Cutting a 12-site piece of the triangular lattice into fragments: lower bounds in the extended Hubbard model

The sites, with one orbital each, lie on a triangular grid:

 1   2   3
       4   5   6   7
             8   9  10
              11  12

The 20 nearest-neighbour bonds are 1–2–…–7, 8–9–10, 11–12, 2–4, 3–5, 5–8, 6–8, 6–9, 7–9, 7–10, 8–11, 9–11, 9–12 and 10–12. The Hamiltonian is H = −t Σ hᵢⱼ + U Σ nᵢ↑nᵢ↓ + V Σ (nᵢ − 1)(nⱼ − 1), where hᵢⱼ = Σσ (c†ᵢσ cⱼσ + h.c.) hops along a bond. Here t = 1, U = 4 and V = 1 on the bonds, so energies are in units of t.

We bound E₀, the lowest energy of this finite lattice model with 10 electrons, using interacting pieces of at most four sites.

Bounds are rounded outwards (lower ones down, upper ones up, after a tiny safety margin that can shift even round values). Gaps and percentages come from the printed numbers.

From above, the best determinant found, which breaks spin symmetry with |n↑ − n↓| up to 0.74, gives −12.372 and a Lanczos vector of spin 0 over 627,264 determinants gives E₀ ≤ −13.770, with a hopping energy of −17.4. For a lower bound, put xᵢ = nᵢ − 1 and qᵢ = xᵢ²/2. Since Σxᵢ = −2, the on-site terms equal 4Σqᵢ − 4, and any multiple μ(Σxᵢ + 2) can be subtracted. If H is cut into pieces, E₀ is at least the sum of their lowest eigenvalues, each taken over all electron numbers N and spins S (Anderson's bound).

Start with the bonds. Each term is shared equally among those of the 20 pieces that contain it. Here μ = −4.8, which leaves a constant of 5.6. Like pieces share a row.

piece | how many | N, S | energy ≥
−h₁₂ + 4q₁ + (4/3)q₂ + 4.8x₁ + 1.6x₂ + x₁x₂ | 1 | 1, 1/2 | −3.235
−h₂₃ + (4/3)(q₂ + q₃) + 1.6(x₂ + x₃) + x₂x₃ | 6 | 1, 1/2 | −1.934
−h₃₅ + (4/3)q₃ + q₅ + 1.6x₃ + 1.2x₅ + x₃x₅ | 4 | 2, 0 | −1.955
−h₅₆ + q₅ + q₆ + 1.2(x₅ + x₆) + x₅x₆ | 3 | 2, 0 | −2.001
−h₆₉ + q₆ + (2/3)q₉ + 1.2x₆ + 0.8x₉ + x₆x₉ | 2 | 2, 0 | −2.128
−h₇₉ + (4/3)q₇ + (2/3)q₉ + 1.6x₇ + 0.8x₉ + x₇x₉ | 4 | 2, 0 | −2.155

So E₀ ≥ 5.6 − 3.235 − 6×1.934 − 4×1.955 − 3×2.001 − 2×2.128 − 4×2.155 = −35.938. The pieces' ground states disagree: ⟨q₂⟩ is 0.079 in {1, 2} but 0.250 in {2, 4} (the symmetry-averaged trial state has 0.154). Moving a little of a term to the piece where it contributes the higher energy raises the sum.

The next table tunes the shares, then adds a free-electron piece that spans the whole graph (its minimum is −Σ|one-electron levels|), and then lets overlapping pieces trade terms Sᵢ·Sⱼ, xᵢxⱼ and longer hops that cancel in the sum. Each entry has its own tuned μ. A linking piece is a bond that those rings miss, with its neighbours if that makes at most six.

pieces | how many | sites in each | equal | tuned | free piece | trades | gap/hopping energy | seconds
bonds | 20 | 2 | −35.59 | −34.81 | −18.67 | −18.67 | 28% | 2.0
connected triples | 36 | 3 | −25.32 | −21.37 | −17.26 | −16.63 | 16% | 7.6
connected sets of four | 59 | 4 | −22.80 | −16.17 | −15.77 | −15.47 | 9.8% | 35
fused triangles (joined in pairs where they share a bond) with linking pieces | 9 | 4 | −17.91 | −16.24 | −15.79 | −15.58 | 10% | 1.6

For the connected sets of four, the three steps remove 73%, 4% and 3% of the equal shares' gap.

Here is a whole certificate on the fused triangles with linking pieces, with the shares from the column “free piece” rounded. Here μ = −1.05, which leaves a constant of −1.9. Copies are images under the symmetries of H. A piece's slack is its mean in the symmetry-averaged trial state less its bound.

piece | copies | N, S | energy ≥ | slack
−h₁₂ − 0.43(h₂₃ + h₂₄) − 0.64h₃₄ + 4q₁ + 3.46q₂ + 0.77(q₃ + q₄) + 1.05x₁ + x₂ + 0.12(x₃ + x₄) + x₁x₂ + 0.7(x₂x₃ + x₂x₄) − 0.93x₃x₄ | 1 | 4, 0 | −1.874 | 0.041
−0.4(h₂₃ + h₂₄) − 0.22h₃₄ − 0.53(h₃₅ + h₄₅) + 0.54q₂ + 3.23(q₃ + q₄) + 2.33q₅ + 0.07x₂ + 1.07(x₃ + x₄) + 0.61x₅ + 0.3(x₂x₃ + x₂x₄) + 1.93x₃x₄ + x₃x₅ + x₄x₅ | 1 | 3, 1/2 | −1.089 | 0.211
−0.33(h₅₆ + h₅₈) − 0.28h₆₈ − 0.2(h₆₉ + h₈₉) + 1.67q₅ + 2.4(q₆ + q₈) + 0.32q₉ + 0.47x₅ + 0.53(x₆ + x₈) + 0.13x₉ + x₅x₆ + x₅x₈ + 0.96x₆x₈ + 0.25(x₆x₉ + x₈x₉) | 1 | 4, 0 | −0.594 | 0.489
−0.04(h₆₇ + h₆₈) − 0.01(h₆₉ + h₈₉) − 0.02h₇₉ + 0.28q₆ + 0.07q₇ + 0.04q₈ + 0.06q₉ + 0.08x₆ + 0.02x₇ + 0.01x₈ + 0.03x₉ + 0.05x₆x₇ + 0.02(x₆x₈ + x₇x₉ + x₈x₉) + 0.1x₆x₉ | 2 | 4, 0 | −0.080 | 0.031
−0.54h₆₇ − 0.27h₆₉ − 0.28h₇₉ − 0.5h₇,₁₀ − 0.25h₉,₁₀ + 1.28q₆ + 3.61q₇ + 1.12q₉ + 0.68q₁₀ + 0.46x₆ + 0.74x₇ + 0.27x₉ + 0.17x₁₀ + 0.95x₆x₇ + 0.63x₆x₉ + 1.03x₇x₉ + 0.6x₇x₁₀ + 0.34x₉x₁₀ | 2 | 3, 1/2 | −1.054 | 0.251
−0.28h₇₉ − 0.41h₇,₁₀ − 0.16h₉,₁₀ − 0.31h₉,₁₂ − 0.45h₁₀,₁₂ + 0.32q₇ + 0.66q₉ + 2.64q₁₀ + 0.68q₁₂ + 0.14x₇ + 0.09x₉ + 0.65x₁₀ + 0.28x₁₂ − 0.05x₇x₉ + 0.4x₇x₁₀ + 0.62x₉x₁₀ + 0.04x₉x₁₂ + 0.5x₁₀x₁₂ | 2 | 3, 1/2 | −1.024 | 0.147
−0.17(h₂₃ + h₂₄) − 0.14h₃₄ − 0.47(h₃₅ + h₄₅) − 0.67(h₅₆ + h₅₈) − 0.42(h₆₇ + h₇₉ + h₈,₁₁ + h₉,₁₁) − 0.64h₆₈ − 0.51(h₆₉ + h₈₉) − 0.09(h₇,₁₀ + h₁₁,₁₂) − 0.28(h₉,₁₀ + h₉,₁₂) − 0.1h₁₀,₁₂ − 0.02x₂ − 0.14(x₃ + x₄) − 0.03(x₅ + x₆ + x₈) + 0.15(x₇ + x₁₁) + 0.14x₉ − 0.05(x₁₀ + x₁₂) | 1 | free | −6.048 | 0.452

So E₀ ≥ −1.9 − 1.874 − 1.089 − 0.594 − 2×0.080 − 2×1.054 − 2×1.024 − 6.048 = −15.821. The slacks of all copies add up to 2.051, which is this certificate's gap, and 24% of that lies in the piece on {6, 7, 9, 10} and its image. The best entry in the table of all the cuts gives −15.47 ≤ E₀ ≤ −13.770.